Four protons and six neutrons in the 0g9/2 shell with pairing and a quadrupole force: bounds on the lowest I = 20, T = 1 level

Four protons and six neutrons occupy one j = 9/2 orbit, a finite basis of 20 states, as in the simplest model of ⁹⁰Ru on a ⁸⁰Zr core. In MeV,
H = −3 n₀ − 0.88 n₁ − 0.65 n₂ − 0.35 n₃ − 0.02 n₄ + 0.29 n₅ + 0.48 n₆ + 0.48 n₇ + 0.18 n₈ − 0.55 n₉,
where n_J counts the pairs of angular momentum J = 0, …, 9 (isospin 1 for even J, 0 for odd). The pair energies are those of a quadrupole–quadrupole attraction, rounded, with a further 2 MeV of attraction for J = 0. Bound E, the lowest of the nine levels with total spin I = 20 and isospin T = 1.

Bounds are rounded outwards (lower ones down, upper ones up), and the certificate's collected terms down. Gaps and percentages come from the printed numbers.

⟨H⟩ depends only on the mean n_J ≥ 0, so minimizing it under any conditions that every state obeys bounds E from below. There are 10·9/2 = 45 pairs, so E ≥ 45·(−3) = −135. Written as a sum over pairs, T² fixes Y = n₀ + n₂ + n₄ + n₆ + n₈ at T(T + 1)/2 + 3·10·8/8 = 31. Likewise I² fixes X = 2 n₁ + 6 n₂ + 12 n₃ + 20 n₄ + 30 n₅ + 42 n₆ + 56 n₇ + 72 n₈ + 90 n₉ at I(I + 1) + 10·8·j(j + 1) = 420 + 1980 = 2400. These sum rules give −50.35, at n₀ = 91/6, n₈ = 95/6 and n₉ = 14.

The square of the rank-k multipole operator (k = 2, …, 9) can't be negative. Recoupled into pairs, it is G_k = 10 + 2 Σ R_k(J) n_J ≥ 0, with R_k(J) = −10(−1)^J{9/2 9/2 J; 9/2 9/2 k} (a 6j symbol). The isovector one (k ≥ 1) is G′_k = 30 + 2 (Σ_(J even) − 3 Σ_(J odd)) R_k(J) n_J ≥ 0. The SO(5) quasi-spin Casimir gives n₀ = [(10 − v)(16 − v)/4 + t(t + 1) − 2]/10 at seniority v and reduced isospin t. State counting allows (v, t) = (6, 1), (8, 1) and (8, 0), with n₀ = 1, 2/5 and 1/5, so 1/5 ≤ n₀ ≤ 1.

Of these 19 inequalities the minimum violates ten. Each step imposes the violated one that raises the bound most. Only the closest runners-up are named, and bounds come from the unrounded minima.
1. Imposing n₀ ≤ 1 gives E ≥ −18.13, at n₀ = 1, n₂ = 170/11, n₈ = 160/11 and n₉ = 14. In its place, G₃ (which was −28) would give −27.43, G₅ (which was −27) would give −27.63 and G′₃ (which was −41) would give −31.29.
2. G′₁ = 30 − (198 n₀ − 570 n₁ + 174 n₂ − 450 n₃ + 118 n₄ − 234 n₅ + 30 n₆ + 78 n₇ − 90 n₈ + 486 n₉)/99 is −164/3 there. Imposing G′₁ ≥ 0 gives E ≥ −15.15, at n₀ = 1, n₁ = 123/32, n₂ = 909/88, n₈ ≈ 19.67 and n₉ = 325/32. In its place, G′₃ (which was −22) would give −15.29, G₃ (which was −8.8) would give −15.58 and G₉ (which was −8.9) would give −15.90.
3. G₃ = 10 − (6006 n₀ + 4550 n₁ + 2093 n₂ − 555 n₃ − 2429 n₄ − 2709 n₅ − 1120 n₆ + 1568 n₇ + 2940 n₈ − 1764 n₉)/3003 is −18.3 there. Imposing G₃ ≥ 0 gives E ≥ −9.84, at n₀ = 1, n₁ = 123/32, n₂ = 69/62, n₄ ≈ 11.70, n₈ ≈ 17.19 and n₉ = 325/32. In its place, G′₂ (which was −15) would give −12.62.
4. G′₂ = 30 + (66 n₀ − 174 n₁ + 43 n₂ − 69 n₃ + n₄ + 57 n₅ − 32 n₆ + 96 n₇ − 12 n₈ − 108 n₉)/33 is −26.0 there. Imposing G′₂ ≥ 0 gives E ≥ −8.47, at n₀ = 1, n₂ ≈ 4.97, n₃ ≈ 2.71, n₄ ≈ 6.81, n₅ ≈ 2.11, n₈ ≈ 18.23 and n₉ ≈ 9.18. In its place, G₄ (which was −5.3) would give −8.86.
5. G₄ = 10 + (2574 n₀ + 1534 n₁ + 39 n₂ − 1041 n₃ − 1051 n₄ − 51 n₅ + 984 n₆ + 664 n₇ − 1116 n₈ + 324 n₉)/1287 is −9.18 there. Imposing G₄ ≥ 0 gives E ≥ −6.58, at n₀ = 1, n₁ ≈ 1.24, n₂ ≈ 5.03, n₄ ≈ 4.72, n₅ ≈ 3.82, n₆ ≈ 3.48, n₈ ≈ 16.77 and n₉ ≈ 8.94. In its place, G′₃ (which was −11) would give −7.40.
6. G′₃ = 30 − (6006 n₀ − 13650 n₁ + 2093 n₂ + 1665 n₃ − 2429 n₄ + 8127 n₅ − 1120 n₆ − 4704 n₇ + 2940 n₈ + 5292 n₉)/3003 is −7.3 there. Imposing G′₃ ≥ 0 gives E ≥ −5.88, at n₀ = 1, n₁ ≈ 1.4693, n₂ ≈ 4.1227, n₄ ≈ 5.8566, n₅ ≈ 2.9411, n₆ ≈ 3.5038, n₇ ≈ 0.95529, n₈ ≈ 16.5170 and n₉ ≈ 8.6342. In its place, G₅ (which was −0.98) would give −6.57.
7. G₅ = 10 − (858 n₀ + 338 n₁ − 247 n₂ − 387 n₃ − 17 n₄ + 339 n₅ + 104 n₆ − 376 n₇ + 204 n₈ − 36 n₉)/429 is −0.018 there. Imposing G₅ ≥ 0 gives E ≥ −5.87, at n₀ = 1, n₁ ≈ 1.465, n₂ ≈ 4.124, n₃ ≈ 0.008108, n₄ ≈ 5.852, n₅ ≈ 2.935, n₆ ≈ 3.509, n₇ ≈ 0.9581, n₈ ≈ 16.515 and n₉ ≈ 8.634.
Now all 19 hold. For a certificate, subtract the conditions with rounded multipliers, collect terms, and give all 45 pairs the lowest coefficient:
H ≥ H − 1.785 (1 − n₀) − 0.1686 G′₁ − 0.4308 G₃ − 0.1564 G′₂ − 0.2437 G₄ − 0.07985 G′₃ − 0.1336 G₅ − 0.5661 (Y − 31) − 0.01734 (X − 2400)
≥ 37.1536 − 0.9556 n₀ − 0.9562 n₁ − 0.9561 n₂ − 0.9562 n₃ − 0.9561 n₄ − 0.9562 n₅ − 0.9561 n₆ − 0.9562 n₇ − 0.9562 n₈ − 0.9560 n₉
≥ 37.1536 − 45·0.9562 ≥ −5.88. The unrounded certificate, which isn't printed, proves the stronger −5.87.
Leaving out one group at a time, the linear program falls to −13.19 without the G′_k, to −12.02 without the odd-rank G_k, to −8.76 without seniority and to −7.40 without the even-rank G_k.

Trial states in this sector bound E from above. One of greatest G₂, with n_J ≈ 0.65, 0.62, 2.82, 1.15, 4.78, 1.83, 7.99, 3.42, 14.75, 6.98, gives E ≤ −0.01. The best I = 20, T = 1 vector in 20 determinants (20 ms), with n_J ≈ 0.85, 0.58, 2.56, 1.16, 4.70, 1.90, 8.12, 3.48, 14.77, 6.88, gives E ≤ −0.23. The best vector's excess of 5.65 MeV over −5.88 comes from the certificate's terms (multiplier times value in the unrounded state), led by 0.1564·7.33 for G′₂ (20%), 0.2437·4.54 for G₄ (20%), 0.1686·5.72 for G′₁ (17%), 0.4308·2.17 for G₃ (17%) and 0.07985·9.04 for G′₃ (13%).

For O of the form a†a†a† (T1) or a†a†a (T2), the three-body terms of O†O + OO† ≥ 0 cancel, which leaves 49 matrix conditions on the n_J, of size ≤ 10. Step 7 violates 27, above all T2 at rank 5/2 and isospin 1/2. That one implies 2 n₀ + 17 n₁ + 20 n₂ − 3 n₃ + 11 n₄ − 15 n₅ + 26 n₆ + 118 n₇ − 30 n₈ − 27 n₉ ≥ 0, where step 7 has −395, and this cut alone gives −3.94. With all 49, a minimum (uncertified) has n_J ≈ 1.00, 0.57, 2.69, 1.18, 5.03, 1.71, 7.50, 3.27, 14.79, 7.27.
conditions | E ≥ | gap | time
sum rules | −50.35 | 1440% | <1 ms
linear program | −5.87 | 162% | 4 ms
+ T1 | −3.53 | 95% | 40 ms
+ T2 | −1.45 | 35% | 0.1 s
Gaps to the upper bound are shares of the 3.48 MeV spread of the pair energies. So −1.45 ≤ E ≤ −0.23 MeV, with the lower bound from the T2 row, whose own certificate isn't printed.

Nearby spins have these numbers of levels, two lower bounds and upper bound.
I | levels | linear program | + T1, T2 | E ≤
16 | 39 | −9.51 | −4.78 | −2.93
17 | 25 | −8.57 | −3.94 | −1.86
18 | 20 | −7.19 | −2.71 | −1.52
19 | 11 | −6.55 | −2.11 | −0.05
20 | 9 | −5.87 | −1.45 | −0.23
21 | 4 | −3.86 | 0.37 | 2.22
22 | 3 | −3.12 | 1.08 | 1.80
23 | 1 | −2.34 | 1.91 | 3.19
A further trial vector, of unrestricted spin, puts the lowest T = 1 level at or below −10.47. Run on all 25 possible spins, listed or not, the linear program leaves I ≤ 14 for it, the least bound among the rest being −10.42 at I = 15. Adding T1 and T2 leaves I = 0, 2 or 4, the least bound among the rest being −10.42 at I = 15, where only the linear program was run.